Onsager's bound for Sn²²⁺

In atomic units and in the continuum, 28 electrons around a fixed charge 50 have H = Σ (pᵢ²/2 − 50/rᵢ) + Σ 1/rᵢⱼ, with 378 pairs. Bound the lowest energy E.

Final and intermediate bounds are rounded outwards (lower ones down, upper ones up), with their coefficients rounded in the safe direction. Gaps and percentages come from the printed numbers.

1. Bare shells. The repulsion is positive and can be dropped. The levels −1250/n², with 2n² places each, fill as 2, 8, 18, so E ≥ −1250·(2 + 8/4 + 18/9) = −7500.

2. Screened shells. Let v = δ/(e^(δr) − 1). Lowering the centrifugal 1/r² to v² + δv makes −50v solvable (Eckart), with levels −(50/n − nδ/2)²/2 for all ℓ < n. Once n²δ ≥ 100 a level counts as 0, which is higher. Their filled sum is at least
S = −(50 − δ/2)² − 4(25 − δ)² − 9(50/3 − 3δ/2)² = −7500 + 700δ − 49δ²/2.
A cloud with potential Q(1/r − v) turns p²/2 − 50/r into Q/50 of the screened operator plus 1 − Q/50 of the bare one, and each is filled separately.

3. Onsager's inequality. The kernel (1 − e^(−μr))/r < 1/r is positive definite, and completing its square about a potential u(r)/r with u(0) = 0 gives Σ 1/rᵢⱼ ≥ Σ u(rᵢ)/rᵢ − ½∫(u′² + u″²/μ²)dr − 14μ. For u = Q(1 − rv) the integral term is Q²(δ + δ³/(5μ²))(15 − π²)/36, and (15 − π²)/36 < 1/7. The best μ/δ is near (Q²/245)^(1/3). Here and below, the rows show the best Q from a scan of integers, and a few others.
Q = 14, μ = 0.93δ: E ≥ (7/25)S − (18/25)·7500 − (196/7 + 196/(35·0.93²) + 28·0.93/2)δ ≥ −7500 + 148.5δ − 6.86δ², at least −6697 for δ = 11.
Q = 21, μ = 1.2δ: E ≥ (21/50)S − (29/50)·7500 − (441/7 + 441/(35·1.2²) + 28·1.2/2)δ ≥ −7500 + 205.4δ − 10.29δ², at least −6475 for δ = 10.
Q = 28, μ = 1.5δ: E ≥ (14/25)S − (11/25)·7500 − (784/7 + 784/(35·1.5²) + 28·1.5/2)δ ≥ −7500 + 249.0δ − 13.72δ², at least −6371 for δ = 9.1.
Q = 32, μ = 1.6δ: E ≥ (16/25)S − (9/25)·7500 − (1024/7 + 1024/(35·1.6²) + 28·1.6/2)δ ≥ −7500 + 267.8δ − 15.68δ², at least −6357 for δ = 8.5.

4. A trial state. For this bound, take the filling 1s² 2p⁶ 2s² 3d¹⁰ 3s² 3p⁶, which needn't be the atom's own. Average over determinants and drop exchange. By Newton's theorem each pair repels by at most ⟨1/r⟩ of its later member, so each subshell sees a point charge Z* and can be hydrogenic. Within a nodeless one there is a further factor 1 − C(4n, 2n)/16ⁿ, at most 5/8 for 1s, 0.73 for 2p and 0.78 for 3d. Some combination of hydrogenic 2p and 3p is orthogonal to the 2p already chosen, and serves as 3p with energy at most −Z*²/18; likewise for 2s and 3s.
1s²: Z* = 50 − 5/16 = 49.6875, energy −2·49.6875²/2 ≤ −2468
2p⁶: Z* = 50 − 2 − 2.5·0.73 = 46.175, energy −6·46.175²/8 ≤ −1599
2s²: Z* = 50 − 8 − 0.5 = 41.5, energy −2·41.5²/8 ≤ −430
3d¹⁰: Z* = 50 − 10 − 4.5·0.78 = 36.49, energy −10·36.49²/18 ≤ −739
3s²: Z* = 50 − 20 − 0.5 = 29.5, energy −2·29.5²/18 ≤ −96
3p⁶: Z* = 50 − 22 − 2.5 = 25.5, energy −6·25.5²/18 ≤ −216
The sum gives E ≤ −5548.

Result: −6357 ≤ E ≤ −5548. Relative to the trial state's total binding, 5548, the gaps are 35.2% (no repulsion) and 14.6% (Onsager). Screening with Q = 32 closes 58.6% of the first gap.

Uncertified slack: at Q = 32 and δ = 8.5 the true one-particle levels are 1s² −1119.8, 2s² −199.4, 2p⁶ −195.7, 3s² −52.4, 3p⁶ −49.6, 3d¹⁰ −43.5. They sum to about −4650, against (16/25)S − (9/25)·7500 ≈ −4825, so step 2 loses 175. A numerical mean field with exchange gives −5811, which is 263 below the trial bound. That leaves 371 of the gap 809 to Onsager's step and that estimate's own error.

Second case. Onsager's bound for Tm⁴¹⁺. 28 electrons around a fixed charge 69 have H = Σ (pᵢ²/2 − 69/rᵢ) + Σ 1/rᵢⱼ, with 378 pairs.

1. Bare shells. The levels −4761/(2n²), with 2n² places each, fill as 2, 8, 18, so E ≥ −(4761/2)·(2 + 8/4 + 18/9) = −14283.

2. Screened shells. Their filled sum is at least
S = −(69 − δ/2)² − 4(69/2 − δ)² − 9(23 − 3δ/2)² = −14283 + 966δ − 49δ²/2.

3. Onsager's inequality. The kernel (1 − e^(−μr))/r < 1/r is positive definite, and completing its square about a potential u(r)/r with u(0) = 0 gives Σ 1/rᵢⱼ ≥ Σ u(rᵢ)/rᵢ − ½∫(u′² + u″²/μ²)dr − 14μ. The best μ/δ is near (Q²/245)^(1/3).
Q = 14, μ = 0.93δ: E ≥ (14/69)S − (55/69)·14283 − (196/7 + 196/(35·0.93²) + 28·0.93/2)δ ≥ −14283 + 148.5δ − 4.972δ², at least −13175 for δ = 15.
Q = 21, μ = 1.2δ: E ≥ (7/23)S − (16/23)·14283 − (441/7 + 441/(35·1.2²) + 28·1.2/2)δ ≥ −14283 + 205.4δ − 7.457δ², at least −12869 for δ = 14.
Q = 28, μ = 1.5δ: E ≥ (28/69)S − (41/69)·14283 − (784/7 + 784/(35·1.5²) + 28·1.5/2)δ ≥ −14283 + 249.0δ − 9.943δ², at least −12727 for δ = 13.
Q = 31, μ = 1.6δ: E ≥ (31/69)S − (38/69)·14283 − (961/7 + 961/(35·1.6²) + 28·1.6/2)δ ≥ −14283 + 263.5δ − 11.01δ², at least −12707 for δ = 12.

4. A trial state.
1s²: Z* = 69 − 5/16 = 68.6875, energy −2·68.6875²/2 ≤ −4717
2p⁶: Z* = 69 − 2 − 2.5·0.73 = 65.175, energy −6·65.175²/8 ≤ −3185
2s²: Z* = 69 − 8 − 0.5 = 60.5, energy −2·60.5²/8 ≤ −915
3d¹⁰: Z* = 69 − 10 − 4.5·0.78 = 55.49, energy −10·55.49²/18 ≤ −1710
3s²: Z* = 69 − 20 − 0.5 = 48.5, energy −2·48.5²/18 ≤ −261
3p⁶: Z* = 69 − 22 − 2.5 = 44.5, energy −6·44.5²/18 ≤ −660
The sum gives E ≤ −11448.

Result: −12707 ≤ E ≤ −11448. Relative to the trial state's total binding, 11448, the gaps are 24.8% (no repulsion) and 11.0% (Onsager). Screening with Q = 31 closes 55.6% of the first gap.

Uncertified slack: at Q = 31 and δ = 12 the true one-particle levels are 1s² −2202.6, 2s² −441.0, 2p⁶ −435.9, 3s² −146.2, 3p⁶ −142.2, 3d¹⁰ −133.8. They sum to about −10386, against (31/69)S − (38/69)·14283 ≈ −10660, so step 2 loses 274. A numerical mean field with exchange gives −11871, which is 423 below the trial bound. That leaves 562 of the gap 1259 to Onsager's step and that estimate's own error.

Rescaling step 1 shows that a state with kinetic energy T has a nuclear attraction of at most 2√(14283T). In the state of energy E, T = −E ≥ 11448 by the virial theorem, and the repulsion is the attraction less 2T. That falls with T here, so ⟨Σ 1/rᵢⱼ⟩ ≤ 2√(14283·11448) − 2·11448 ≤ 2680.

Third case. Onsager's bound for Pa⁶³⁺. 28 electrons around a fixed charge 91 have H = Σ (pᵢ²/2 − 91/rᵢ) + Σ 1/rᵢⱼ, with 378 pairs.

1. Bare shells. The levels −8281/(2n²), with 2n² places each, fill as 2, 8, 18, so E ≥ −(8281/2)·(2 + 8/4 + 18/9) = −24843.

2. Screened shells. Their filled sum is at least
S = −(91 − δ/2)² − 4(91/2 − δ)² − 9(91/3 − 3δ/2)² = −24843 + 1274δ − 49δ²/2.

3. Onsager's inequality. The kernel (1 − e^(−μr))/r < 1/r is positive definite, and completing its square about a potential u(r)/r with u(0) = 0 gives Σ 1/rᵢⱼ ≥ Σ u(rᵢ)/rᵢ − ½∫(u′² + u″²/μ²)dr − 14μ. The best μ/δ is near (Q²/245)^(1/3).
Q = 14, μ = 0.93δ: E ≥ (2/13)S − (11/13)·24843 − (196/7 + 196/(35·0.93²) + 28·0.93/2)δ ≥ −24843 + 148.5δ − 3.770δ², at least −23381 for δ = 20.
Q = 21, μ = 1.2δ: E ≥ (3/13)S − (10/13)·24843 − (441/7 + 441/(35·1.2²) + 28·1.2/2)δ ≥ −24843 + 205.4δ − 5.654δ², at least −22978 for δ = 18.
Q = 28, μ = 1.5δ: E ≥ (4/13)S − (9/13)·24843 − (784/7 + 784/(35·1.5²) + 28·1.5/2)δ ≥ −24843 + 249.0δ − 7.539δ², at least −22789 for δ = 17.
Q = 31, μ = 1.6δ: E ≥ (31/91)S − (60/91)·24843 − (961/7 + 961/(35·1.6²) + 28·1.6/2)δ ≥ −24843 + 263.5δ − 8.347δ², at least −22764 for δ = 16.

4. A trial state.
1s²: Z* = 91 − 5/16 = 90.6875, energy −2·90.6875²/2 ≤ −8224
2p⁶: Z* = 91 − 2 − 2.5·0.73 = 87.175, energy −6·87.175²/8 ≤ −5699
2s²: Z* = 91 − 8 − 0.5 = 82.5, energy −2·82.5²/8 ≤ −1701
3d¹⁰: Z* = 91 − 10 − 4.5·0.78 = 77.49, energy −10·77.49²/18 ≤ −3335
3s²: Z* = 91 − 20 − 0.5 = 70.5, energy −2·70.5²/18 ≤ −552
3p⁶: Z* = 91 − 22 − 2.5 = 66.5, energy −6·66.5²/18 ≤ −1474
The sum gives E ≤ −20985.

Result: −22764 ≤ E ≤ −20985. Relative to the trial state's total binding, 20985, the gaps are 18.4% (no repulsion) and 8.5% (Onsager). Screening with Q = 31 closes 53.9% of the first gap.

Uncertified slack: at Q = 31 and δ = 16 the true one-particle levels are 1s² −3903.4, 2s² −829.9, 2p⁶ −823.1, 3s² −302.2, 3p⁶ −296.8, 3d¹⁰ −285.5. They sum to about −19645, against (31/91)S − (60/91)·24843 ≈ −20036, so step 2 loses 391. A numerical mean field with exchange gives −21595, which is 610 below the trial bound. That leaves 778 of the gap 1779 to Onsager's step and that estimate's own error.